One qubit and two modes with transverse coupling

With Pauli matrices X, Y, Z and untruncated oscillators a and b, in units of a's quantum,
H = 0.5Z + a†a + 2b†b + 0.4X(a + a†) + X(b + b†).
Bound the ground energy E from below, by sums of squares and by constraints on the ground state's moments.

Bounds are rounded outwards (lower ones down, upper ones up). Gaps and percentages come from the printed numbers, unless stated otherwise.

H is real and commutes with Z(−1)^(a†a + b†b). A Ritz state with up to 8 quanta gives E ≤ −0.95135983, which is S ≈ 0.451 below the uncoupled level at −0.500. Dropping the squares A†A with A = 0.4X + a and 2A†A with A = 0.5X + b leaves −0.66 + 0.5Z, so E ≥ −1.1600, a gap of 0.46 S.

Any other squares A†A may be dropped too, if what remains acts on the qubit alone. Letting A combine a, a†, b, b† and qubit operators of the same symmetry gives −0.9903, closing 81% of that gap. Further terms in A, the best pair first:
Zb and Zb†: −0.9625, 95% closed (in their place, the pair with Za would reach about −0.9739).
Za and Za†: −0.9564, 98% closed.

Pruned and rounded, such a certificate is H = R + Σ Qᵢⱼvᵢ†vⱼ, with Q positive semidefinite and given by its lower triangle:
v = (X, iY, a, a†, b, b†, Zb, Zb†),
Q = [0.507; −0.271, 0.384; 0.329, −0.068, 0.97; 0.071, −0.068, 0, 0.03; 0.441, −0.075, −0.021, −0.003, 0.978; 0.055, −0.051, 0.003, 0.021, 0.003, 0.016; −0.053, 0.432, 0.029, 0.008, 0.021, 0.001, 0.975; −0.077, 0.072, −0.008, −0.029, −0.001, −0.021, −0.003, 0.031].
Expanding reproduces H's terms with oscillators, for example:
Xa: 0.329 + 0.071 = 0.4
Xb: 0.441 + 0.055 + 0.432 + 0.072 = 1
a†a: 0.97 + 0.03 = 1
b†b: 0.978 + 0.016 + 0.975 + 0.031 = 2
iYa: 0.068 − 0.068 = 0
iYb: 0.053 − 0.077 + 0.075 − 0.051 = 0
ab: 0.003 − 0.003 = 0
b†a: −0.021 + 0.021 = 0
b²: 0.003 − 0.003 = 0
Zab: −0.008 + 0.008 = 0
What remains is R = −0.968, so E ≥ −0.968. This short version closes 92% of the first gap.

Allowing every A that is linear in the oscillators is the same as minimizing ⟨H⟩ over moments of degree 2 with all ⟨A†A⟩ ≥ 0, and gives −0.9564. An eigenstate also has ⟨[H, O]⟩ = 0, which that optimum violates. Of the most violated cases, these four gain most, with shares from unrounded bounds:
[H, Xb] = −1 − 2Xb + iYb has the mean 0.021. Imposed alone, it closes 3.6% of what is left.
[H, Xa] = −0.4 − Xa + iYa has the mean 0.015. Imposed alone, it closes 2.7% of what is left.
[H, iYb] = −Z + Xb − 2iYb − 0.8(Zab + Za†b) − 2(Zb² + Zb†b) has the mean 0.021. Imposed alone, it closes under 1% of what is left.
[H, iYa] = −0.4Z + Xa − iYa − 0.8(Za² + Za†a) − 2(Zab + Zb†a) has the mean 0.015. Imposed alone, it closes under 1% of what is left.
A ground state has ⟨O†[H, O]⟩ ≥ 0 as well, since O cannot lower its energy. The cases that limit the fourth moments are
O = a²: ⟨0.8Xa†²a + 2a†²a²⟩ ≤ 0.
O = ab: ⟨Xa†b†a + 0.4Xa†b†b + 3a†b†ab⟩ ≤ 0.
O = b²: ⟨2Xb†²b + 4b†²b²⟩ ≤ 0.

In the table O runs over the products whose commutator fits the degree, and ⟨Oᵢ†[H, Oⱼ]⟩ is a positive matrix.
constraints | moments | lower bound | gap/S | time
degree 2: squares | 17 | −0.9564 | 0.011 | 10 ms
and [H, O] | 17 | −0.9551 | 0.0083 | 10 ms
and O†[H, O] | 17 | −0.9551 | 0.0083 | 30 ms
degree 4: squares alone | 75 | −0.9564 | 0.011 | 50 ms
and O†[H, O] for O = a², ab, b² | 75 | −0.951411 | 1.1e-4 | 40 ms
and [H, O] | 75 | −0.951396 | 8.0e-5 | 50 ms
and O†[H, O] | 75 | −0.95135984 | 2.2e-8 | 0.1 s
Squares of degree 4 alone gain nothing, as their quartic terms cannot cancel. The solver's residuals are bounded with the ground state's ‖aᵏψ‖ ≤ 0.4ᵏ and ‖bᵏψ‖ ≤ 0.5ᵏ, which follow from taking those powers for O. Maximizing ⟨H⟩ under the last row's constraints gives E ≤ −0.9513598 with no trial state.

With ⟨H⟩ held below the Ritz bound, the sixth row encloses these moments of the equal mixture of ground states:
moment | first row's optimum (uncertified) | proved
⟨Z⟩ | −0.694 | [−0.6960, −0.6958]
⟨Xa⟩ | −0.269 | [−0.2582, −0.2580]
⟨Xb⟩ | −0.396 | [−0.3870, −0.3868]
⟨a²⟩ | 0.108 | [0.1032, 0.1033]
⟨a†a⟩ | 0.076 | [0.0697, 0.0698]
⟨b†b⟩ | 0.162 | [0.1535, 0.1536]